Bounds on BeH₄⁶⁺ (twisted bow tie, R = 1.5 bohr) carried over from other molecules

Two electrons move in the continuum around fixed nuclei: the equilateral triangles Be–H(1)–H(2) and Be–H(3)–H(4), of side R, point in opposite directions from Be, in perpendicular planes, where R = 1.5. In atomic units Ĥ = h₁ + h₂ + 1/r₁₂, with h = −∇²/2 − 4/r_Be − 1/r_H(1) − 1/r_H(2) − 1/r_H(3) − 1/r_H(4). Energies omit the nuclear repulsion, 2·1/1.5 + 4·4/1.5 + 4·1/2.8062 ≈ 13.425. The point group is D2d, with Be at (0, 0, 0) and H(1) at (0.53, −0.53, 1.30) and the others placed by symmetry. How well do certified results for other charges and sizes bound the energy E of its lowest singlet and triplet, with no new integral?

Bounds are rounded outwards (lower ones down, upper ones up), with L/κ and its weighted sum rounded down. Percentages come from the printed numbers.

Let another molecule have the certified lower bound L, and fit on some of these centres when enlarged κ times. Scaling gives κT − ΣZ/r + 1/r₁₂ ≥ L/κ with its charges Z, where T is the kinetic energy. Averaging over equivalent placings shares those charges out. From a library of solved molecules of comparable charge and size, a linear program picks some, with weights w that use no more repulsion than Ĥ has (Σw ≤ 1), and leave a share t = 1 − Σwκ ≥ 0 of T. If charges totalling z are missing once w is rounded down, they and tT are bounded like a hydrogenic atom, which costs z²/t for singlets and 5z²/(8t) for triplets. Then E is at least Σ wL/κ less that cost. Each row names a molecule, its charges and the centres that it is put on, and κ is the first two centres' distance here over that in the molecule (rounded up if irrational). The linear program is run with molecules of up to two, four and then five centres, and a run is left out if it closes under a tenth of the remaining gap to the direct upper bound below.

singlets of diatomics | L | κ | Z at Be | Z at H(1) | L/κ | w
Be₂⁶⁺ (4, 4) on Be, H(1) | −20.757 | 1.5/1.5 = 1 | 4 | 1 | −20.757 | 1
weighted sum |  | 1 | 4 | 1 | −20.7570 | 1

No charge is missing, so E ≥ −20.7570.

singlets of up to three centres | L | κ | Z at Be | Z at H(1) | L/κ | w
BeHe₂⁶⁺ (4, 2, 2) on Be, H(1), H(2) | −19.072 | 1.5/1.5 = 1 | 4 | 1 | −19.072 | 1
weighted sum |  | 1 | 4 | 1 | −19.0720 | 1

No charge is missing, so E ≥ −19.0720. From above, the library's best singlet trial function for this shape, that of LiH₄⁵⁺ (3, 1, 1, 1, 1) on Be, H(1), H(2), H(3), H(4), with κ = 1, has T ≤ 7.281, 1/r₁₂ ≤ 1.565 and Σ1/r ≥ 5.364 at Be and 1.343 at H(1)/H(2)/H(3)/H(4), so E ≤ 7.281 + (1.565 − 4·5.364 − 4·1.343) ≤ −17.982.

triplets of diatomics | L | κ | Z at Be | Z at H(1) | L/κ | w
Be₂⁶⁺ (4, 4) on Be, H(1) | −20.686 | 1.5/1.5 = 1 | 4 | 1 | −20.686 | 1
weighted sum |  | 1 | 4 | 1 | −20.6860 | 1

No charge is missing, so E ≥ −20.6860.

triplets of up to three centres | L | κ | Z at Be | Z at H(1) | L/κ | w
BeHe₂⁶⁺ (4, 2, 2) on Be, H(1), H(2) | −16.367 | 1.5/1.5 = 1 | 4 | 1 | −16.367 | 1
weighted sum |  | 1 | 4 | 1 | −16.3670 | 1

No charge is missing, so E ≥ −16.3670.

triplets of up to five centres | L | κ | Z at Be | Z at H(1) | L/κ | w
BHe₂⁷⁺ (5, 2, 2) on Be, H(1), H(2) | −21.718 | 1.5/1.5 = 1 | 5 | 1 | −21.718 | 0.5
LiH₄⁵⁺ (3, 1, 1, 1, 1) on Be, H(1), H(2), H(3), H(4) | −10.449 | 1.5/1.5 = 1 | 3 | 1 | −10.449 | 0.5
weighted sum |  | 1 | 4 | 1 | −16.0835 | 1

No charge is missing, so E ≥ −16.0835. From above, the library's best triplet trial function for this shape, that of LiH₄⁵⁺ (3, 1, 1, 1, 1) on Be, H(1), H(2), H(3), H(4), with κ = 1, has T ≤ 5.824, 1/r₁₂ ≤ 0.715 and Σ1/r ≥ 3.741 at Be and 1.440 at H(1)/H(2)/H(3)/H(4), so E ≤ 5.824 + (0.715 − 4·3.741 − 4·1.440) ≤ −14.185.

Solving this system directly shows the losses. In brackets is each bound's distance from the direct upper bound, relative to the ionization energy (the ion's ground energy, from a separate trial function, less this level's upper bound: −10.668 + 18.992 = 8.324 for ¹A₁, −10.668 + 14.755 = 4.087 for ³B₂):

spin | direct enclosure | direct, without electron repulsion | carried lower bounds | carried upper bound
singlet | [−18.9927699, −18.9927597] | −21.338 (28%) | −20.7570 (21%), −19.0720 (0.95%) | −17.982 (12%)
triplet | [−14.755758, −14.755598] | −15.637 (22%) | −20.6860 (145%), −16.3670 (39%), −16.0835 (32%) | −14.185 (14%)

The carried bounds alone put the triplet at least 1.8985 above the singlet.